Pair binding on an eight-site piece of the square lattice in the repulsive Hubbard model, over a range of U

The sites, with one orbital each, lie on a square grid:

 1   2
 3   4   5   6
         7   8

The nine nearest-neighbour bonds are 1–2, 3–4–5–6, 7–8, 1–3, 2–4, 5–7 and 6–8. The Hamiltonian is H = −t Σ hᵢⱼ + U Σ nᵢ↑nᵢ↓, where hᵢⱼ = Σσ (c†ᵢσ cⱼσ + h.c.) hops along a bond. Here t = 1, so energies are in units of t.

E(N) is the lowest energy of this finite model with N electrons, and Δ = E(8) + E(6) − 2E(7) is negative when a pair binds. What is its sign throughout 1.5 ≤ U ≤ 3?

Lower bounds are rounded down, intervals where Δ's sign is proved are rounded inwards, and those that contain a change of sign outwards. Percentages come from the printed intervals.

The one-electron levels are ±2.343, ±1.814, ±0.471 and 0 (twice), so seven free electrons leave an open shell, with one in the two orbitals at 0. Values on a grid prove nothing in between, but each E is a minimum of functions linear in U, and so is concave. It therefore lies above the chord through any two lower bounds, between their points, and below the straight line ⟨H(U)⟩ of any one trial state, whose slope is that state's number of doubly occupied sites. The lower bounds below come from verified Cholesky factorizations (the numbers of multiplets are 3136 for N = 6, 3920 for N = 7 and 4900 for N = 8; 53 s in all), and the lines from the lowest state at each point, rounded upwards.

U | E(6) ≥ | line above E(6) | E(7) ≥ | line above E(7) | E(8) ≥ | line above E(8)
1.5 | −7.6739 | −8.9727 + 0.866U | −7.3078 | −8.9532 + 1.0971U | −6.9478 | −8.92 + 1.3149U
1.65 | −7.5466 | −8.9178 + 0.8311U | −7.1462 | −8.8912 + 1.0577U | −6.7540 | −8.846 + 1.268U
1.8 | −7.4245 | −8.8593 + 0.7972U | −6.9905 | −8.824 + 1.0187U | −6.5674 | −8.7646 + 1.2208U
2 | −7.2695 | −8.7762 + 0.7534U | −6.7919 | −8.7268 + 0.9676U | −6.3295 | −8.6453 + 1.158U
2.2 | −7.1230 | −8.6882 + 0.7115U | −6.6034 | −8.6217 + 0.9175U | −6.1042 | −8.5152 + 1.096U
2.35 | −7.0186 | −8.6196 + 0.6814U | −6.4773 | −8.1906 + 0.7292U | −5.9432 | −8.4118 + 1.0506U
2.5 | −6.9186 | −8.5491 + 0.6523U | −6.3699 | −8.127 + 0.7029U | −5.7889 | −8.3048 + 1.0064U
3 | −6.6199 | −8.0629 + 0.4811U | −6.0391 | −7.9055 + 0.6222U | −5.3203 | −7.9345 + 0.8715U

The lines above E(7) from U = 2.5 and 3 meet at U ≈ 2.74473, at a height of −6.1977. The rival chord, under the mean of E(6) and E(8), is at −6.1660 there and clears both ends too, so Δ > 0 on that whole interval. Between U = 2.35 and 2.5, the chord under E(7) minus the line −8.5157 + 0.866U above the mean of E(6) and E(8) goes from 0.0033 to −0.0192, which gives Δ < 0 from 2.35 up to 2.372. Between U = 2.5 and 2.35, the chord under the mean of E(6) and E(8) minus the line −8.127 + 0.7029U above E(7) goes from 0.0160 to −0.005715, which gives Δ > 0 from 2.5 down to 2.390. The points were chosen one at a time, each near the middle of a long stretch that was still open. Using every interval's chords and the lines from its two ends, they decide this much:

point added | proved | share of the range left open
1.5 and 3 | Δ < 0 on (1.5, 1.51); Δ > 0 on (2.75, 3) | 83%
2 | Δ < 0 on (1.5, 1.54) and (1.91, 2.03); Δ > 0 on (2.67, 3) | 67%
2.5 | Δ < 0 on (1.5, 1.54) and (1.91, 2.06); Δ > 0 on (2.42, 3) | 49%
1.8 | Δ < 0 on (1.5, 1.58) and (1.7, 2.06); Δ > 0 on (2.42, 3) | 32%
2.2 | Δ < 0 on (1.5, 1.58) and (1.7, 2.28); Δ > 0 on (2.41, 3) | 17%
2.35 | Δ < 0 on (1.5, 1.587) and (1.693, 2.372); Δ > 0 on (2.384, 3) | 7.9%
1.65 | Δ < 0 on (1.5, 2.372); Δ > 0 on (2.384, 3) | 0.80%

Δ changes sign somewhere in 2.372 ≤ U ≤ 2.384. Repulsion alone thus binds a pair here: at U = 2.2, two copies of the cluster gain at least 0.0201 (in units of t) by holding 6 and 8 electrons instead of 7 each.